A one-dimensional cluster A₂B₂ with contact forces

The real line holds two bosons A of mass 5 and two bosons B of mass 2. H = Σpᵢ²/2mᵢ + Σgᵢⱼδ(xᵢ − xⱼ) over six pairs (ħ = 1), where g(AA) = −2, g(AB) = −1 and g(BB) = 0. Is A₂B₂ stable, and where is the bottom E of its spectrum?

Decimal bounds, including those on the margin of stability, are rounded outwards (lower ones down, upper ones up). Percentages come from the printed bounds.

A pair of reduced mass μ has the cusp exp(−κ|x|), with κ = −μg: κ(AA) = 2 × 5/2 = 5, κ(AB) = 1 × 10/7 = 10/7 and κ(BB) = 0 × 1 = 0. So A₂ is bound at −½ × 5 × 2 = −5 and AB is bound at −½ × 10/7 × 1 = −5/7.

Hall–Post: the internal kinetic energy is the sum of the pairs' relative ones with weights (mᵢ + mⱼ)/14, and each weight divides that pair's energy. That gives E ≥ −5/(5/7) − 4 × (5/7)/(1/2) = −89/7 ≥ −12.7143.

Barta: E is at least the least Hψ/ψ of any positive ψ. The product ψ of the six cusps cancels every δ, and decays in each gap at the rate a = Σκ of the pairs spanning it. With vᵢ = −∂ᵢ ln ψ/mᵢ, the four orderings up to reflection have
ordering | a | v | Hψ/ψ = −Σ½mv² | probability
AABB | 55/7, 40/7, 20/7 | −11/7, 3/7, 10/7, 10/7 | −605/98 − 45/98 − 100/49 − 100/49 = −75/7 | 121/346
ABAB | 55/7, 55/7, 20/7 | −11/7, 0, 1, 10/7 | −605/98 − 5/2 − 100/49 = −75/7 | 44/173
ABBA | 55/7, 55/7, 55/7 | −11/7, 0, 0, 11/7 | −605/98 − 605/98 = −605/49 | 8/173
BAAB | 20/7, 55/7, 20/7 | −10/7, −1, 1, 10/7 | −100/49 − 5/2 − 5/2 − 100/49 = −445/49 | 121/346
The least value, in ABBA, proves E ≥ −605/49 ≥ −12.3470. The probabilities go as 1/Πa, halved for ABBA and BAAB with no separate mirror image, and averaging gives E ≤ −12375/1211 ≤ −10.2188.

The v need not be a gradient. Squaring ∂ᵢ + mᵢvᵢ proves E ≥ −max Σ½mv² whenever the separation speeds of two neighbours, before and after their exchange, add up to at least −2g: 4 for AA, 2 for AB and 0 for BB. The optimum rounds to this, with v reversed and negated in mirror images.
ordering | v | Σ½mv²
AABB | −1.55, 0.45, 1.37, 1.37 | 10.2663
ABAB | −1.51, −0.13, 0.95, 1.52 | 10.2838
ABBA | −1.43, 0, 0, 1.43 | 10.2245
BAAB | −1.62, −1, 1, 1.62 | 10.2488
In AABB, for instance, AA has 2 × 2 = 4, AB has 0.92 + 1.08 = 2 with ABAB and BB has 2 × 0 = 0. Hence E ≥ −10.2838.

For an upper bound, let the rate in a gap depend freely on the two groups that it separates: a = 7.7 for A–AB₂, 3 for B–A₂B, 5.7 for A₂–B₂ and 7.9 for AB–AB.
ordering | probability | v | Σ½mv² | contacts Σga
AABB | 0.3587 | −1.54, 0.4, 1.35, 1.5 | 10.40 | −15.4 − 5.7 = −21.1
ABAB | 0.2588 | −1.54, −0.1, 0.98, 1.5 | 10.59 | −7.7 − 7.9 − 3 = −18.6
ABBA | 0.0504 | −1.54, −0.1, 0.1, 1.54 | 11.88 | −7.7 − 7.7 = −15.4
BAAB | 0.3321 | −1.5, −0.98, 0.98, 1.5 | 9.302 | −3 − 15.8 − 3 = −21.8
The unrounded entries give E ≤ −10.2385, and sums of 3, 8 and 24 such functions, with identical particles told apart and then symmetrized, give −10.2422, −10.2476 and −10.2483 (1.0 s).

Against E ≤ −10.2483, relative gaps are 24% for Hall–Post, 20% for Barta and 0.15% for the unrounded v, whose bound is −10.2633 (10 ms). Uncertified, the optimum's multipliers (and the trial state) give probability 0.375 (0.367) to AABB, 0.306 (0.320) to BAAB and 0.264 (0.261) to ABAB, the trial state's three likeliest orderings, while ⟨δ⟩ is 5.42 (5.41) for AA, 2.42 (2.42) for AB and 1.43 (1.47) for BB.

The same bound on the fragments gives thresholds of at least −7.6019 for B + A₂B, −5 for A₂ + B₂, at least −1.4590 for A + AB₂ and −10/7 for AB + AB. So A₂B₂ is stable, by at least 2.6464, or about 26% of |E|.